# What squares of pair operators can't prove: 6 electrons in 6 orbitals of dinitrogen tetroxide

Dinitrogen tetroxide (N₂O₄, SMILES O=[N+]([O-])[N+](=O)[O-], with its heavy atoms numbered from the left). Bond lengths in Å: N2–N4 1.71; N4–O5, N4–O6 1.18. We keep 6 electrons in 6 localized RHF/6-31G orbitals, and freeze the other 40. Filled in the mean field: 1 = σ(N4–O5), 2 = σ(N2–N4), 3 = π(N4–O5). Empty: 4 = π*(O5–N4–O6), 5 = σ*(N2–N4), 6 = σ*(N4–O5). Only the repulsion integrals that round to at least 20 millihartree in size are kept, and the mean field of the others is included in h.

H = Σ h_pq E_pq + ½ Σ (pq|rs) (E_pq E_rs − δ_qr E_ps), where E_pq = a†_p↑ a_q↑ + a†_p↓ a_q↓. It is defined by these rounded integrals, in units of 10 millihartree, with h_pq = h_qp and (pq|rs) = (qp|rs) = (rs|pq). Any others are zero.
h11 = −447, h22 = −322, h33 = −320, h44 = −270, h55 = −244, h66 = −281, h12 = −14, h15 = −1, h16 = −2, h25 = 40, h26 = −12, h34 = 2, h56 = 5
(11|11) = 91, (11|22) = 45, (11|33) = 63, (11|44) = 56, (11|55) = 44, (11|66) = 81, (22|22) = 67, (22|33) = 36, (22|44) = 42, (22|55) = 57, (22|66) = 43, (33|33) = 61, (33|44) = 50, (33|55) = 36, (33|66) = 62, (44|44) = 55, (44|55) = 41, (44|66) = 56, (55|55) = 53, (55|66) = 43, (66|66) = 78
(12|12) = 2, (13|13) = 6, (14|14) = 3, (15|15) = 2, (16|16) = 20, (24|24) = 2, (25|25) = 16, (26|26) = 2, (34|34) = 15, (36|36) = 3, (45|45) = 2, (46|46) = 3, (56|56) = 3
(11|15) = 2, (11|25) = −13, (11|26) = 4, (11|34) = 2, (22|12) = 3, (22|15) = −3, (22|16) = 8, (22|34) = −8, (33|15) = 2, (33|16) = −7, (33|25) = −8, (33|26) = 3, (33|34) = 10, (44|16) = 4, (44|25) = −11, (44|34) = −4, (44|56) = 2, (55|12) = 2, (55|15) = −2, (55|16) = 7, (55|34) = −6, (66|15) = 2, (66|16) = −3, (66|25) = −12, (66|26) = 3, (66|34) = 5
(12|15) = −2, (12|16) = 2, (12|25) = −2, (12|34) = −2, (13|24) = −2, (13|46) = −4, (14|36) = −3, (16|25) = −5, (16|26) = −2, (16|34) = −13, (16|56) = 2, (24|45) = −2, (25|34) = 4, (25|56) = −2, (26|34) = 2, (26|56) = −2, (34|56) = −2

Proved bounds are rounded outwards, and gaps and percentages come from the printed numbers. Means, estimates and other approximate numbers below are rounded one at a time, so a list of them can miss its exact total in the last digit, and one that shows as zero may just be small.

A lower bound L on the lowest energy E of 6 electrons is proved by writing H − L as a sum of squares |A|² = A†A, plus terms that vanish for 6 electrons. Suppose that each A is a linear combination of annihilators and products of two annihilators, or is the adjoint of one. These are the D and Q conditions on the two-electron density matrix. How high can L be? It can't exceed the mean of H under any linear rule for taking means that gives 1 the mean 1, those vanishing terms the mean 0, and each such square a nonnegative mean, even if no state has those means. The aim is to build such a rule by hand, with as low an energy as possible, and then to find a square of another type that rules it out.

## How pairs couple

The mean-field determinant Φ = |222000⟩ has the energy −2·447 − 2·322 − 2·320 + 91 + 67 + 61 + 4·45 + 4·63 + 4·36 − 2·2 − 2·6 = −1399. Let P_pp = a_p↓ a_p↑ and P_pq = a_q↓ a_p↑ + a_p↓ a_q↑ remove singlet pairs, and let R_pq = (√2 a_q↑ a_p↑, a_q↓ a_p↑ + a_q↑ a_p↓, √2 a_q↓ a_p↓) remove a triplet pair. Write P12 for P_pq with p = 1 and q = 2, and so on. Each of these operators with p ≠ q is √2 times a normalized one.

H moves a normalized pair from the filled orbitals i, j to the empty orbitals a, b with the amplitude (ia|jb) + (ib|ja) for a singlet and (ia|jb) − (ib|ja) for a triplet, except that each doubly occupied orbital brings a factor 1/√2. Where that factor occurs once, we use 0.7, which keeps the numbers rational and just shrinks that excitation by 1%.

| singlet from | to 44 | to 45 | to 46 | to 55 | to 56 | to 66 |
| --- | --- | --- | --- | --- | --- | --- |
| 11 | 3 | 0 | 0 | 2 | 0 | 20 |
| 12 | 0 | 0 | 0 | 0 | −5 | −2.8 |
| 13 | 0 | 0 | −16 | 0 | 0 | 0 |
| 22 | 2 | 0 | 0 | 16 | 0 | 2 |
| 23 | 0 | 4 | 2 | 0 | 0 | 0 |
| 33 | 15 | 0 | 0 | 0 | 0 | 3 |

| triplet from | to 45 | to 46 | to 56 |
| --- | --- | --- | --- |
| 12 | 0 | 0 | 5 |
| 13 | 0 | 10 | 0 |
| 23 | −4 | −2 | 0 |

## A density matrix that no state has

In a real state, each excitation with the amplitude t has to be paid for with a probability t² of being excited. But pair operators can't tell whether several excitations share the same probability. Choose some filled orbitals and as many empty ones, and let Ω be Φ with all the electrons of the first moved into the second. Match the pairs in the first set one-to-one with those in the second, singlets with singlets and triplets with triplets, and let χ be the sum of those pair excitations of Φ, each with the sign that lowers the energy. Then take means with
ρ = (|Φ⟩⟨Φ| + t |χ⟩⟨Φ| + t |Φ⟩⟨χ| + t² |Ω⟩⟨Ω|)/(1 + t²).
With two or more orbitals in each set, this isn't a positive operator. But if A removes two electrons, with the vectors of coefficients x on the chosen filled pairs and y on the chosen empty ones, then |AΦ| ≥ |x|, |AΩ| ≥ |y| and |⟨Aχ|AΦ⟩| ≤ |x||y|. So the mean of |A|² is at least (|x| − t|y|)²/(1 + t²) ≥ 0. The same holds if A adds two, with x and y exchanged, and operators that add or remove one electron don't see χ at all. With v = −⟨χ|H|Φ⟩, which is the sum of the sizes of the matched amplitudes with each triplet counted three times, and Δ for the energy of Ω above Φ, the mean of H lies (2tv − t²Δ)/(1 + t²) below that in Φ. The best t makes this √(Δ²/4 + v²) − Δ/2. Of the choices that empty just one orbital, the table has only the main ones.

| emptied | filled | v for the best matching | Δ | lowering |
| --- | --- | --- | --- | --- |
| 1 | 6 | 20 | 313 | 1.27 |
| 2 | 5 | 16 | 138 | 1.83 |
| 3 | 4 | 15 | 92 | 2.38 |
| 12 | 45 | 3 + 16 = 19 | 374 | 0.96 |
| 12 | 46 | 20 + 2 = 22 | 481 | 1.00 |
| 12 | 56 | 20 + 5 + 16 + 3·5 = 56 | 453 | 6.82 |
| 13 | 45 | 2 + 15 = 17 | 422 | 0.68 |
| 13 | 46 | 20 + 16 + 15 + 3·10 = 81 | 403 | 15.67 |
| 13 | 56 | 20 | 433 | 0.92 |
| 23 | 45 | 16 + 4 + 15 + 3·4 = 47 | 226 | 9.38 |
| 23 | 46 | 2 + 2 + 15 + 3·2 = 25 | 347 | 1.79 |
| 23 | 56 | 16 + 3 = 19 | 299 | 1.20 |
| 123 | 456 | 20 + 5 + 16 + 16 + 4 + 15 + 3·5 + 3·10 + 3·4 = 133 | 539 | 31.03 |

The best choice has Ω = |000222⟩ and
χ = (−P66†P11 + 0.5 P56†P12 + 0.5 P46†P13 − P55†P22 − 0.5 P45†P23 − P44†P33 − 0.5 R56†·R12 − 0.5 R46†·R13 + 0.5 R45†·R23) Φ.
The best t is the unrounded lowering divided by v, so take t = 0.23. The mean of H is then −1399 − 32.6669/1.0529 ≤ −1430.02, and no proof from these squares can give a higher L.

For comparison, diagonalizing gives E ≈ −1407.27, and solving the semidefinite program shows that the best such proof gives L ≈ −1433.48 (both computed, not proved). So the true correlation energy is about 8.27, these squares allow 34.48, and ρ accounts for 87% of the difference.

## Looking for a square that it makes negative

The flaw in ρ is that one rare event, Ω, supports many excitations at once. An operator that undoes one electron's excitation can see that, because it meets every pair excitation that this electron is part of. So try squares of A + Σ c B, where A is E_ia, or the spin vector S_ia = ½ a_i† σ a_a with σ the Pauli matrices, and each B is an excitation E_bj or S_bj. Here i and j are among the orbitals that Ω empties, and a and b among those that it fills. Leaving out the factor 1/(1 + t²), the mean of |E_ia|² is 2t², from Ω, that of |E_bj|² is 2, from Φ, and that of E_ia†E_bj is t m, where m = ⟨χ|E_ai E_bj|Φ⟩. Different B have no cross terms. The best coefficients are therefore c = −t m/2, and leave (2 − Σ m²/2) t². For spin vectors, with m = ⟨χ|S_ai·S_bj|Φ⟩, each 2 becomes 1.5.

| A | m | lowest mean, divided by t² |
| --- | --- | --- |
| E16 | −2 with E61, 4 with E52, 4 with E43 | −16.00 |
| E25 | 4 with E61, −2 with E52, −4 with E43 | −16.00 |
| E34 | 4 with E61, −4 with E52, −2 with E43 | −16.00 |

The lowest mean is exactly zero for the other choices of A, which are E14, E15, E24, E26, E35, E36, S14, S15, S16, S24, S25, S26, S34, S35 and S36.

So ρ fails the G condition. Take the square |E16 + 0.23 E61 − 0.46 E52 − 0.46 E43|². Its values in Φ, between Φ and χ, and in Ω are 0.9522, −4.14 and 2, so its mean is
(0.9522 − 8.28 t + 2 t²)/(1 + t²) ≈ −0.80.
A square can't have a negative mean in any state, so no state, pure or mixed, has the one- and two-electron density matrices of ρ.

## What such squares add to the proof

A square can raise L only if it is negative under every rule that reaches L, and it stays useful in a tight proof only if it is nearly zero in the true ground state. These can pull apart, so beside each of the most negative ones, up to five in all, try the same operators with the coefficients that make it smallest in the ground state. The last column is the rise in the best L when that one square is allowed too (computed, not proved).

| operator to square | mean with ρ | mean in the ground state | rise in L |
| --- | --- | --- | --- |
| E16 + 0.23 E61 − 0.46 E52 − 0.46 E43 | −0.804 | 0.722 | 5.36 |
| E16 + 0.06 E61 − 0.03 E52 − 0.08 E43 | −0.123 | 0.002 | 4.61 |
| E25 − 0.46 E61 + 0.23 E52 + 0.46 E43 | −0.804 | 0.772 | 3.56 |
| E25 − 0.03 E61 + 0.11 E52 + 0.03 E43 | −0.074 | 0.001 | 1.56 |
| E34 − 0.46 E61 + 0.46 E52 + 0.23 E43 | −0.804 | 0.683 | 3.00 |
| E34 − 0.08 E61 + 0.03 E52 + 0.15 E43 | −0.166 | 0.016 | 1.03 |

## Result

It is proved that squares of pair operators alone can't give a bound above −1430.02 for this Hamiltonian, which is about 228 millihartree below the computed E. With all the squares in the last table they would give about −1423.88, and with every square of a one-electron operator (the full G condition) about −1407.79.

# The same method for 6 electrons in 6 orbitals of dinitrogen tetroxide with its N4–O6 bond stretched to 1.35 Å

Dinitrogen tetroxide (N₂O₄, SMILES O=[N+]([O-])[N+](=O)[O-], with its heavy atoms numbered from the left), with its N4–O6 bond stretched from 1.18 to 1.35 Å. Bond lengths in Å: N2–N4 1.71; N4–O5 1.18. We keep 6 electrons in 6 localized RHF/6-31G orbitals, and freeze the other 40. Filled in the mean field: 1 = σ(N4–O5), 2 = σ(N2–N4), 3 = π(N4–O5). Empty: 4 = π*(O5–N4–O6), 5 = σ*(N2–N4), 6 = σ*(N4–O5). Only the repulsion integrals that round to at least 20 millihartree in size are kept, and the mean field of the others is included in h.

H = Σ h_pq E_pq + ½ Σ (pq|rs) (E_pq E_rs − δ_qr E_ps), where E_pq = a†_p↑ a_q↑ + a†_p↓ a_q↓. It is defined by these rounded integrals, in units of 10 millihartree, with h_pq = h_qp and (pq|rs) = (qp|rs) = (rs|pq). Any others are zero.
h11 = −449, h22 = −320, h33 = −328, h44 = −282, h55 = −247, h66 = −283, h12 = −12, h15 = 3, h16 = −8, h25 = 43, h26 = −9, h34 = 9, h56 = 2
(11|11) = 91, (11|22) = 45, (11|33) = 64, (11|44) = 58, (11|55) = 44, (11|66) = 81, (22|22) = 65, (22|33) = 38, (22|44) = 42, (22|55) = 56, (22|66) = 43, (33|33) = 59, (33|44) = 53, (33|55) = 37, (33|66) = 62, (44|44) = 55, (44|55) = 41, (44|66) = 58, (55|55) = 54, (55|66) = 44, (66|66) = 78
(12|12) = 2, (13|13) = 7, (14|14) = 3, (15|15) = 2, (16|16) = 20, (24|24) = 2, (25|25) = 16, (26|26) = 2, (34|34) = 17, (36|36) = 3, (46|46) = 4, (56|56) = 2
(11|15) = 2, (11|25) = −13, (11|26) = 3, (11|34) = 2, (22|12) = 2, (22|15) = −3, (22|16) = 8, (22|34) = −9, (33|16) = −5, (33|25) = −9, (33|26) = 2, (33|34) = 6, (44|16) = 3, (44|25) = −11, (44|34) = −3, (55|15) = −2, (55|16) = 7, (55|34) = −7, (66|15) = 2, (66|16) = −3, (66|25) = −13, (66|26) = 2, (66|34) = 3
(12|15) = −2, (12|16) = 2, (12|25) = −2, (12|34) = −2, (13|46) = −4, (14|36) = −3, (16|25) = −5, (16|26) = −2, (16|34) = −14, (16|56) = 2, (25|34) = 4, (26|34) = 2, (26|56) = −2, (34|56) = −2

A lower bound L on the lowest energy E of 6 electrons is proved by writing H − L as a sum of squares |A|² = A†A, plus terms that vanish for 6 electrons. Suppose that each A is a linear combination of annihilators and products of two annihilators, or is the adjoint of one.

## How pairs couple

The mean-field determinant Φ = |222000⟩ has the energy −2·449 − 2·320 − 2·328 + 91 + 65 + 59 + 4·45 + 4·64 + 4·38 − 2·2 − 2·7 = −1409.

| singlet from | to 44 | to 45 | to 46 | to 55 | to 56 | to 66 |
| --- | --- | --- | --- | --- | --- | --- |
| 11 | 3 | 0 | 0 | 2 | 0 | 20 |
| 12 | 0 | 0 | 0 | 0 | −5 | −2.8 |
| 13 | 0 | 0 | −17 | 0 | 0 | 0 |
| 22 | 2 | 0 | 0 | 16 | 0 | 2 |
| 23 | 0 | 4 | 2 | 0 | 0 | 0 |
| 33 | 17 | 0 | 0 | 0 | 0 | 3 |

| triplet from | to 45 | to 46 | to 56 |
| --- | --- | --- | --- |
| 12 | 0 | 0 | 5 |
| 13 | 0 | 11 | 0 |
| 23 | −4 | −2 | 0 |

## A density matrix that no state has

Of the choices that empty just one orbital, the table has only the main ones.

| emptied | filled | v for the best matching | Δ | lowering |
| --- | --- | --- | --- | --- |
| 1 | 6 | 20 | 311 | 1.28 |
| 2 | 5 | 16 | 127 | 1.98 |
| 3 | 4 | 17 | 84 | 3.31 |
| 12 | 45 | 3 + 16 = 19 | 353 | 1.02 |
| 12 | 46 | 20 + 2 = 22 | 459 | 1.05 |
| 12 | 56 | 20 + 5 + 16 + 3·5 = 56 | 446 | 6.92 |
| 13 | 45 | 2 + 17 = 19 | 405 | 0.89 |
| 13 | 46 | 20 + 17 + 17 + 3·11 = 87 | 393 | 18.40 |
| 13 | 56 | 20 | 438 | 0.91 |
| 23 | 45 | 16 + 4 + 17 + 3·4 = 49 | 215 | 10.64 |
| 23 | 46 | 2 + 2 + 17 + 3·2 = 27 | 339 | 2.14 |
| 23 | 56 | 16 + 3 = 19 | 302 | 1.19 |
| 123 | 456 | 20 + 5 + 17 + 16 + 4 + 17 + 3·5 + 3·11 + 3·4 = 139 | 532 | 34.13 |

The best choice has Ω = |000222⟩ and
χ = (−P66†P11 + 0.5 P56†P12 + 0.5 P46†P13 − P55†P22 − 0.5 P45†P23 − P44†P33 − 0.5 R56†·R12 − 0.5 R46†·R13 + 0.5 R45†·R23) Φ.
The best t is the unrounded lowering divided by v, so take t = 0.25. The mean of H is then −1409 − 36.25/1.0625 ≤ −1443.11, and no proof from these squares can give a higher L.

For comparison, diagonalizing gives E ≈ −1418.38, and solving the semidefinite program shows that the best such proof gives L ≈ −1445.81 (both computed, not proved). So the true correlation energy is about 9.38, these squares allow 36.81, and ρ accounts for 90% of the difference.

## Looking for a square that it makes negative

| A | m | lowest mean, divided by t² |
| --- | --- | --- |
| E16 | −2 with E61, 4 with E52, 4 with E43 | −16.00 |
| E25 | 4 with E61, −2 with E52, −4 with E43 | −16.00 |
| E34 | 4 with E61, −4 with E52, −2 with E43 | −16.00 |

The lowest mean is exactly zero for the other choices of A, which are E14, E15, E24, E26, E35, E36, S14, S15, S16, S24, S25, S26, S34, S35 and S36.

So ρ fails the G condition. Take the square |E16 + 0.25 E61 − 0.5 E52 − 0.5 E43|². Its values in Φ, between Φ and χ, and in Ω are 1.125, −4.5 and 2, so its mean is
(1.125 − 9 t + 2 t²)/(1 + t²) ≈ −0.94.
A square can't have a negative mean in any state, so no state, pure or mixed, has the one- and two-electron density matrices of ρ.

## What such squares add to the proof

The last column is the rise in the best L when that one square is allowed too (computed, not proved).

| operator to square | mean with ρ | mean in the ground state | rise in L |
| --- | --- | --- | --- |
| E16 + 0.25 E61 − 0.5 E52 − 0.5 E43 | −0.941 | 0.869 | 4.72 |
| E16 + 0.06 E61 − 0.03 E52 − 0.08 E43 | −0.125 | 0.001 | 4.90 |
| E25 − 0.5 E61 + 0.25 E52 + 0.5 E43 | −0.941 | 0.925 | 2.86 |
| E25 − 0.03 E61 + 0.12 E52 + 0.03 E43 | −0.078 | 0.001 | 1.89 |
| E34 − 0.5 E61 + 0.5 E52 + 0.25 E43 | −0.941 | 0.818 | 2.90 |
| E34 − 0.08 E61 + 0.03 E52 + 0.17 E43 | −0.181 | 0.012 | 2.57 |

## Result

It is proved that squares of pair operators alone can't give a bound above −1443.11 for this Hamiltonian, which is about 247 millihartree below the computed E. With all the squares in the last table they would give about −1435.41, and with every square of a one-electron operator (the full G condition) about −1418.81.

# The same method for one N=O bond and one N–N σ bond of dinitrogen tetroxide with its N4–O6 bond stretched to 2.55 Å

Dinitrogen tetroxide (N₂O₄, SMILES O=[N+]([O-])[N+](=O)[O-], with its heavy atoms numbered from the left), with its N4–O6 bond stretched from 1.18 to 2.55 Å. Bond lengths in Å: N2–N4 1.71; N4–O5 1.18. We keep 6 electrons in 6 localized RHF/6-31G orbitals, and freeze the other 40. Filled in the mean field: 1 = σ(N4–O5), 2 = σ(N2–N4), 3 = π(N4–O5). Empty: 4 = π*(N4–O5), 5 = σ*(N2–N4), 6 = σ*(N4–O5).

H = Σ h_pq E_pq + ½ Σ (pq|rs) (E_pq E_rs − δ_qr E_ps), where E_pq = a†_p↑ a_q↑ + a†_p↓ a_q↓. It is defined by these rounded integrals, in units of 10 millihartree, with h_pq = h_qp and (pq|rs) = (qp|rs) = (rs|pq). Any others are zero.
h11 = −446, h22 = −312, h33 = −322, h44 = −297, h55 = −258, h66 = −279, h12 = −10, h15 = 2, h16 = −3, h25 = 36, h26 = −6, h34 = −6, h56 = 4
(11|11) = 93, (11|22) = 42, (11|33) = 64, (11|44) = 63, (11|55) = 48, (11|66) = 81, (22|22) = 67, (22|33) = 37, (22|44) = 41, (22|55) = 58, (22|66) = 42, (33|33) = 58, (33|44) = 58, (33|55) = 41, (33|66) = 61, (44|44) = 62, (44|55) = 45, (44|66) = 63, (55|55) = 56, (55|66) = 48, (66|66) = 77
(12|12) = 1, (13|13) = 6, (14|14) = 3, (15|15) = 2, (16|16) = 20, (23|23) = 1, (24|24) = 1, (25|25) = 17, (26|26) = 1, (34|34) = 20, (35|35) = 1, (36|36) = 3, (45|45) = 2, (46|46) = 4, (56|56) = 3
(11|15) = 1, (11|16) = −4, (11|25) = −13, (11|26) = 2, (11|34) = −3, (11|56) = −1, (22|12) = 2, (22|15) = −3, (22|16) = 8, (22|25) = 7, (22|34) = 9, (22|56) = −1, (33|15) = 1, (33|16) = −4, (33|25) = −9, (33|26) = 1, (33|34) = −5, (44|16) = 1, (44|25) = −12, (44|26) = 1, (44|34) = 1, (55|12) = 1, (55|15) = −2, (55|16) = 7, (55|34) = 8, (66|15) = 1, (66|16) = −2, (66|25) = −13, (66|26) = 1, (66|34) = −1
(12|15) = −2, (12|16) = 1, (12|25) = −1, (12|26) = 1, (12|34) = 1, (12|56) = −2, (13|24) = 1, (13|45) = −1, (13|46) = 5, (14|36) = 3, (15|16) = −1, (15|26) = −1, (15|34) = −1, (15|56) = 2, (16|25) = −4, (16|26) = −1, (16|34) = 15, (16|56) = 1, (23|24) = 1, (23|35) = −1, (23|45) = −1, (24|35) = −1, (24|45) = −1, (24|46) = 1, (25|34) = −4, (25|56) = −1, (26|34) = −1, (26|56) = −2, (34|56) = 1, (35|45) = 1

A lower bound L on the lowest energy E of 6 electrons is proved by writing H − L as a sum of squares |A|² = A†A, plus terms that vanish for 6 electrons. Suppose that each A is a linear combination of annihilators and products of two annihilators, or is the adjoint of one.

## How pairs couple

The mean-field determinant Φ = |222000⟩ has the energy −2·446 − 2·312 − 2·322 + 93 + 67 + 58 + 4·42 + 4·64 + 4·37 − 2·1 − 2·6 − 2·1 = −1386.

| singlet from | to 44 | to 45 | to 46 | to 55 | to 56 | to 66 |
| --- | --- | --- | --- | --- | --- | --- |
| 11 | 3 | 0 | 0 | 2 | −1.4 | 20 |
| 12 | 0 | 0 | 0 | 0 | −5 | −1.4 |
| 13 | 0 | −1 | 18 | 0 | 0 | 0 |
| 22 | 1 | 0 | 0 | 17 | 0 | 1 |
| 23 | 0 | −5 | −1 | 0 | 0 | 0 |
| 33 | 20 | 0 | 0 | 1 | 0 | 3 |

| triplet from | to 45 | to 46 | to 56 |
| --- | --- | --- | --- |
| 12 | 0 | 0 | 3 |
| 13 | 1 | −12 | 0 |
| 23 | 3 | 1 | 0 |

## A density matrix that no state has

Of the choices that empty just one orbital, the table has only the main ones.

| emptied | filled | v for the best matching | Δ | lowering |
| --- | --- | --- | --- | --- |
| 2 | 5 | 17 | 135 | 2.11 |
| 3 | 4 | 20 | 72 | 5.18 |
| 12 | 45 | 3 + 17 = 20 | 338 | 1.18 |
| 12 | 46 | 20 + 1 = 21 | 461 | 0.95 |
| 12 | 56 | 20 + 5 + 17 + 3·3 = 51 | 445 | 5.77 |
| 13 | 45 | 2 + 1 + 20 + 3·1 = 26 | 373 | 1.80 |
| 13 | 46 | 20 + 18 + 20 + 3·12 = 94 | 388 | 21.57 |
| 13 | 56 | 20 + 1 = 21 | 438 | 1.00 |
| 23 | 45 | 17 + 5 + 20 + 3·3 = 51 | 205 | 11.99 |
| 23 | 46 | 1 + 1 + 20 + 3·1 = 25 | 348 | 1.79 |
| 23 | 56 | 17 + 3 = 20 | 304 | 1.31 |
| 123 | 456 | 20 + 5 + 18 + 17 + 5 + 20 + 3·3 + 3·12 + 3·3 = 139 | 519 | 34.88 |

The best choice has Ω = |000222⟩ and
χ = (−P66†P11 + 0.5 P56†P12 − 0.5 P46†P13 − P55†P22 + 0.5 P45†P23 − P44†P33 − 0.5 R56†·R12 + 0.5 R46†·R13 − 0.5 R45†·R23) Φ.
The best t is the unrounded lowering divided by v, so take t = 0.25. The mean of H is then −1386 − 37.0625/1.0625 ≤ −1420.88, and no proof from these squares can give a higher L.

For comparison, diagonalizing gives E ≈ −1397.22, and solving the semidefinite program shows that the best such proof gives L ≈ −1423.21 (both computed, not proved). So the true correlation energy is about 11.22, these squares allow 37.21, and ρ accounts for 91% of the difference.

## Looking for a square that it makes negative

| A | m | lowest mean, divided by t² |
| --- | --- | --- |
| E16 | −2 with E61, 4 with E52, −4 with E43 | −16.00 |
| E25 | 4 with E61, −2 with E52, 4 with E43 | −16.00 |
| E34 | −4 with E61, 4 with E52, −2 with E43 | −16.00 |

The lowest mean is exactly zero for the other choices of A, which are E14, E15, E24, E26, E35, E36, S14, S15, S16, S24, S25, S26, S34, S35 and S36.

So ρ fails the G condition. Take the square |E16 + 0.25 E61 − 0.5 E52 + 0.5 E43|². Its values in Φ, between Φ and χ, and in Ω are 1.125, −4.5 and 2, so its mean is
(1.125 − 9 t + 2 t²)/(1 + t²) ≈ −0.94.
A square can't have a negative mean in any state, so no state, pure or mixed, has the one- and two-electron density matrices of ρ.

## What such squares add to the proof

The last column is the rise in the best L when that one square is allowed too (computed, not proved).

| operator to square | mean with ρ | mean in the ground state | rise in L |
| --- | --- | --- | --- |
| E16 + 0.25 E61 − 0.5 E52 + 0.5 E43 | −0.941 | 0.873 | 3.17 |
| E16 + 0.06 E61 − 0.02 E52 + 0.09 E43 | −0.123 | 0.001 | 5.06 |
| E25 − 0.5 E61 + 0.25 E52 − 0.5 E43 | −0.941 | 0.946 | 1.52 |
| E25 − 0.02 E61 + 0.12 E52 − 0.03 E43 | −0.060 | 0.003 | 1.57 |
| E34 + 0.5 E61 − 0.5 E52 + 0.25 E43 | −0.941 | 0.813 | 2.52 |
| E34 + 0.08 E61 − 0.02 E52 + 0.23 E43 | −0.175 | 0.007 | 2.39 |

## Result

It is proved that squares of pair operators alone can't give a bound above −1420.88 for this Hamiltonian, which is about 237 millihartree below the computed E. With all the squares in the last table they would give about −1413.34, and with every square of a one-electron operator (the full G condition) about −1397.84.